Boundary terms in a cluster bound for the infinite-U Hubbard model on a chain with four-rings and five sites per cell at n = 3/5

Spin-½ electrons move on an infinite one-dimensional lattice with sites A, B, C, D and E in each cell, and the operators c are projected so that no site is doubly occupied. Each cell's bonds, with the far end's cell offset in brackets, are of four types:
  α: A–B, B–C(1)
  β: A–C
  γ: A–E, C–D
  δ: B–B(1)
Coordination numbers are 3 for A and C, 4 for B, and 1 for D and E.

  H = −Σ_bonds t T_ij,

with T_ij = Σ_σ (c†_iσ c_jσ + h.c.) and n_i = n_i↑ + n_i↓. Here t = 1. There are n = 3/5 electrons per site, or 3 per cell, and e is the ground-state energy per site.

Take the cluster B0 A1 B1 C1 D1, with sites numbered 1 to 5 in that order. Sites are named by position, so B1 is site B of cell 1. Which equalities between the means of equivalent operators raise its lower bound on e most, once the weights of H's own terms are optimized?

Bounds are rounded outwards (lower ones down, upper ones up). Gaps and percentages come from the printed numbers.

Averaging a ground state over the lattice's symmetries keeps its energy and gives equivalent terms equal means. The equivalent sites are A ~ C and D ~ E. So if a cluster operator h has the same total coefficient, for each type of term, as one cell of H − μ Σ n_i, then 5e − 3μ = ⟨h⟩, which is at least the lowest level λ of h over all sectors of particle number and Sᶻ. Each bound has its own best μ, and a cluster's means refer to a mixture of the lowest states of h with the right density. The cluster has the bonds α 14 23, β 24, γ 45, δ 13. Equal weights give
  h = −(T_13 + T_14 + T_23 + T_24) − 2 T_45 − μ[(n_2 + n_4) + 0.5(n_1 + n_3) + 2 n_5],
and e ≥ −0.7788 at μ ≈ 0.06. The largest sector has 30 states. Some of the means that should agree are (uncertified)
  T_14 0.436, T_23 0.695;
  n_2 0.646, n_4 0.497;
  n_1 0.638, n_3 0.506.
The optimized weights, at μ = 0.28, round to
  h = −1.76 T_14 − 0.24 T_23 − T_24 − 2 T_45 − T_13 + 0.19 n_2 − 0.75 n_4 − 0.18 n_1 − 0.1 n_3 − 0.56 n_5.
With 0, 1, 2, … electrons the lowest levels are about 0.00, −3.46, −4.593, −4.596, −3.86, −1.40. The proved minimum gives e ≥ [−4.5956 + 0.28 × 3]/5 ≥ −0.7512. A separate certificate, not shown, has less rounded coefficients, and its own minimum over all particle numbers gives −0.7511.

Upper bounds come from trial states. Uncorrelated sites, filled at random, have energy 0. A Fermi sea with one fixed spin direction on each site (a net spin of 0.30 per site) gives e ≤ −0.6090. Matrix-product states of bond dimension 16, 40 and 100 give e ≤ −0.6366, −0.6416 and −0.6423. A gap is the distance from a lower bound to −0.6423, relative to the energy 0.6423 gained over the uncorrelated sites.

If operators F and G are equivalent in the lattice, a multiple of F − G may be added to h, and the best one forces ⟨F⟩ = ⟨G⟩. We write S_i for the spin at i and S_ij = ½ c†_i σ c_j + h.c. (σ being the Pauli matrices). For the five types of operator whose means disagree most, among simple ones on up to three orbitals, imposing just the most violated relation gives
  n_3 T_12 − n_1 T_34, with mean 0.237: e ≥ −0.7385;
  T_12 − T_34, with mean 0.210: e ≥ −0.7421;
  S_4·S_13 − S_2·S_13, with mean 0.180: e ≥ −0.7403;
  n_4 T_12 − n_2 T_34, with mean 0.172: e ≥ −0.7415;
  S_3·S_14 − S_1·S_23, with mean 0.119: e ≥ −0.7391.
Each step below makes such trials and keeps the best, reoptimizing all coefficients. An arrow is a translation, and ~ another symmetry.
step | F | G | their sites | ⟨F⟩, ⟨G⟩ before | both after | lower bound | its rise as a share of the starting gap
1 | n_3 T_12 | n_1 T_34 | B1 B0 A1 ~ B0 B1 C1 | 0.328, 0.091 | 0.191 | −0.7385 | 12%
2 | n_2 S_1·S_4 | n_4 S_2·S_3 | A1 B0 C1 ~ C1 A1 B1 | −0.031, −0.054 | −0.043 | −0.7375 | 0.9%
3 | n_2 T_13 | n_4 T_13 | A1 B0 B1 ~ C1 B0 B1 | 0.457, 0.435 | 0.449 | −0.7359 | 1.5%
4 | S_2·S_34 | S_4·S_12 | A1 B1 C1 ~ C1 B0 A1 | −0.103, −0.117 | −0.113 | −0.7343 | 1.5%
5 | S_1·S_2 | S_3·S_4 | B0 A1 ~ B1 C1 | −0.155, −0.171 | −0.170 | −0.7336 | 0.6%
6 | T_34 | T_12 | B1 C1 ~ B0 A1 | 0.404, 0.387 | 0.397 | −0.7330 | 0.6%
7 | n_2 S_3·S_4 | n_4 S_1·S_2 | A1 B1 C1 ~ C1 B0 A1 | −0.041, −0.049 | −0.046 | −0.7326 | 0.4%
8 | S_2·S_13 | S_4·S_13 | A1 B0 B1 ~ C1 B0 B1 | −0.269, −0.278 | −0.270 | −0.7322 | 0.4%
9 | n_1 T_23 | n_3 T_14 | B0 A1 B1 ~ B1 B0 C1 | 0.292, 0.288 | 0.290 | −0.7321 | 0.1%

At step 2 the largest mismatch, 0.030 between S_4·S_13 and S_2·S_13, would have gained 0.0004, against 0.0010 for the one kept.

Optimizing the weights of H's terms imposes 3 relations and gives −0.7511. Whole families add to that:
family | more relations | lower bound | share of that gap closed
+ S_k·S_ij | 6 | −0.7342 | 16%
+ n_k S_i·S_j | 6 | −0.7352 | 15%
+ n_k T_ij | 6 | −0.7368 | 13%
+ S_i·S_j | 2 | −0.7403 | 10%
+ T_ij | 1 | −0.7421 | 8.3%
+ n_k n_i n_j | 2 | −0.7477 | 3.1%
+ n_i n_j | 2 | −0.7501 | 0.9%
+ the families on up to two orbitals together | 5 | −0.7394 | 11%
+ the families on up to three orbitals together | 25 | −0.7319 | 18%
The single families' largest mismatches at the optimized weights are S_4·S_13 −0.146 against S_2·S_13 −0.326; n_2 S_3·S_4 0.017 against n_4 S_1·S_2 −0.065; n_3 T_12 0.328 against n_1 T_34 0.091; S_3·S_4 −0.092 against S_1·S_2 −0.202; T_12 0.493 against T_34 0.283; n_1 n_3 n_4 0.041 against n_1 n_2 n_3 0.016; n_3 n_4 0.293 against n_1 n_2 0.280.
The last row took <0.1 s from a warm start, and the nine chosen relations reach 99% of its gain over their starting point.

The gap 0.0896 of the best bound splits among the terms of H by the difference of their uncertified means:
term | coefficient per site | mean in the bound | in the best trial state | part of the gap
T_ij on α bonds | −0.4 | 0.5386 | 0.4743 | 0.0257
T_ij on β bonds | −0.2 | 0.5167 | 0.4546 | 0.0124
T_ij on γ bonds | −0.4 | 0.6374 | 0.6864 | −0.0196
T_ij on δ bonds | −0.2 | 0.7906 | 0.4360 | 0.0709
These approximate parts add up to 0.0894.

Result: −0.7319 ≤ e ≤ −0.6423, a gap of 14%. The lower bound comes from adding the families on up to three orbitals together, by a separate certificate that is not shown. The best mean-field energy found, −0.6090, is too high by 0.0333 to 0.1229.